A Delsarte–Yudin test of the axes through a regular simplex with 10 vertices as a ground state of (1 − r²)³ on ℝP⁸

N = 10 undirected axes in ℝ⁹ act as classical particles. Two at an angle θ have the distance r = sin θ. The energy E sums (1 − r²)³ over all 45 pairs, and E₀ is its minimum. The candidate is the axes through the vectors in ℝ¹⁰ with 1 entry 9 and 9 entries −1, normalized, in the hyperplane of zero sum.

Bounds are rounded outwards (lower ones down, upper ones up).

Each has squared length 90. Moving j of the positive entries, in C(1, j) C(9, j) ways, lowers the dot product by 100j, so the inner product of the unit vectors is 1 − (10/9)j. For axes these inner products are squared.

With t = cos²θ, a pair has f(t) = t³. The zonal polynomials of ℝP⁸ are P₁ = (9t − 1)/8, P₂ = (143t² − 66t + 3)/80, P₃ = (221t³ − 195t² + 39t − 1)/64, … Decimals are calculated from unrounded values, and then rounded.
t | partners n | f | P₁ | P₂ | P₃
1/81 | 9 | 1/531441 | −1/9 | 181/6561 | −4549/531441
So E/N = ½ Σ n f = 1/118098. The candidate's structure factors S_k = 1 + Σ n P_k are S₁ = 0, S₂ = 910/729, S₃ = 54500/59049, so it's a 1-design. Any configuration's S_k are sums of squares, and for h = Σ c_k P_k,
2E/N = 10c₀ − h(1) + Σ n (f − h) + Σ_(k≥1) c_k S_k.
A bound needs h ≤ f and c₁, c₂, … ≥ 0.

Equality needs h to touch f at the candidate's value of t, tangentially. That takes degree 1, which the design's strength covers. At t = 1/81, f = 1/531441 and f′ = 1/2187, so the tangent is h = 25/531441 + (8/19683) P₁. The slack f − h = (1/81)(t − 1/81)²(2 + 81t) is nonnegative on [0, 1).

Hence E₀/N ≥ (10c₀ − h(1))/2 = (10 × 25/531441 − 241/531441)/2. Both slack sums vanish exactly on the candidate, so it is a ground state, and 0.00000846754 ≤ E₀/N ≤ 0.00000846755. Newton's products have no negative coefficient on P₁, P₂, …, so the proof works for every f with nonnegative derivatives: the candidate is universally optimal in Cohn and Kumar's sense.